Completing the square for H₅⁴⁺ as a trigonal umbrella

Nucleus 1 (charge 1) is at (0,0,0); nuclei 2–4 (charge 1) are at height z = −1.5, 1.5 from the z axis, at azimuths 0°, 120° and 240°; nucleus 5 (charge 1) is at (0,0,2). They are held fixed. An electron in ℝ³, at distances r₁, …, r₅ from them, has H = −½Δ − 1/r₁ − … − 1/r₅ in atomic units. We bound its ground energy E from below by an inequality that holds point by point.

Bounds are rounded outwards (lower ones down, upper ones up). Gaps, and the percentages of them closed, come from the printed numbers.

For any real vector field F, ‖∇ψ + Fψ‖² ≥ 0 shows that E is at least the infimum of W = V + ½div F − ½|F|², V being H's potential. With unit vectors uᵢ pointing away from the nuclei, div uᵢ = 2/rᵢ. So F = u₁ + u₂ + u₃ + u₄ + u₅ cancels V exactly, but reaches |F| = 5 far away and proves only E ≥ −12.5.

The point group C₃v makes the sites within {2–4} equivalent. The distances are
site | to 1 | to 2 | to 3 | to 4 | to 5
1 | 0 | 2.12 | 2.12 | 2.12 | 2
2 | 2.12 | 0 | 2.60 | 2.60 | 3.81
5 | 2 | 3.81 | 3.81 | 3.81 | 0

Keep those cusps but let F = Σ fᵢuᵢ weaken with tᵢ = rᵢ/(rᵢ + 2). Then V + ½div F = Σ [(fᵢ − Zᵢ)/rᵢ + ½uᵢ·∇fᵢ], Zᵢ being the charges. Tuning the coefficients, and then searching among round ones nearby, gives
f₁ = 1 − 1.7t₁ + t₁² + 2.5t₁(t₂+t₃+t₄) + 0.3t₁t₅,
f₂ = 1 − 2.3t₂ − 2.5t₂² + 0.9t₂t₁ + 0.5t₂(t₃+t₄) + 1.1t₂t₅,
f₅ = 1 − 1.8t₅ − 2.7t₅² + 0.8t₅t₁ − 0.3t₅(t₂+t₃+t₄),
and the others by symmetry. Far away every t is 1, so Σ fᵢ = 8.1 + 3×(−0.8) + (−3.6) = 2.1 and W = −2.205. At some nearer points, in floating point, with W from the two rounded columns before it:
point | all tᵢ | all fᵢ | V + ½div F | ½F² | W
centroid | 0.20 0.47 0.47 0.47 0.56 | 1.44 −0.05 −0.05 −0.05 −0.98 | −2.349 | 0.151 | −2.500
midway 1–5 | 0.33 0.59 0.59 0.59 0.33 | 2.06 −0.50 −0.50 −0.50 0.01 | −1.936 | 0.298 | −2.234
midway 1–2 | 0.35 0.35 0.51 0.51 0.59 | 1.78 0.41 −0.13 −0.13 −1.07 | −2.270 | 0.127 | −2.397
midway 2–3 | 0.46 0.39 0.39 0.53 0.64 | 2.02 0.33 0.33 −0.12 −1.29 | −2.166 | 0.285 | −2.451
midway 2–5 | 0.28 0.49 0.57 0.57 0.49 | 1.79 −0.05 −0.37 −0.37 −0.65 | −1.812 | 0.744 | −2.556
At a nucleus W stays finite, but can depend on the direction of approach: −2.54 ± 0.03 at 1, −2.34 ± 0.07 at 2 and −2.53 ± 0.04 at 5. The lowest value that a search finds is −2.597, at the distances 0.89, 2.1, 2.1, 2.9, 2.1 from the nuclei. Points prove nothing between them, so interval arithmetic covers space, up to symmetry, with about 90000 boxes, and proves W ≥ −2.6 in all of them and beyond. Hence E ≥ −2.6.

W is concave in the coefficients, so tuning them is a convex problem. The proved floors below come from unrounded coefficients, tuned with a penalty on their size and a margin far away to spare boxes; the last column is the optimum without those, on sample points and uncertified. If ten million boxes give no proof, the penalty is raised, and the table counts only the last try. Gaps are measured from the top of −2.4657 ≤ E ≤ −2.4637, which 16 Sturmian shells give in 2.2 s.
terms in fᵢ | coefficients | E ≥ | gap/(−E) | boxes | time | optimum
tᵢ | 3 | −3.75 | 52% | 2000 | 1.4 s | −3.73
up to tᵢ² | 6 | −3.17 | 29% | 100000 | 0.9 s | −3.14
up to tᵢ⁴ | 12 | −2.75 | 12% | 20000 | 1.0 s | −2.74
up to tᵢ², tᵢtⱼ | 13 | −2.537 | 3.0% | 800000 | 7.1 s | −2.534
up to tᵢ³, tᵢtⱼ | 16 | −2.534 | 2.9% | 400000 | 4.4 s | −2.531
up to tᵢ⁴, tᵢtⱼ, tᵢ²tⱼ, tᵢtⱼ² | 33 | −2.491 | 1.1% | 3000000 | 17 s | −2.479

From the optimum −3.14, two more powers of tᵢ close 59% of the gap, and the products tᵢtⱼ instead close 90%. Leaving out one product and its symmetric partners lowers the optimum −2.534 to −2.611 for t₁t₂ (2.12 apart) and −2.564 for t₁t₅ (2 apart), but widens the fourth row's optimal gap by under a fifth for t₂t₃ (2.60 apart) or t₂t₅ (3.81 apart).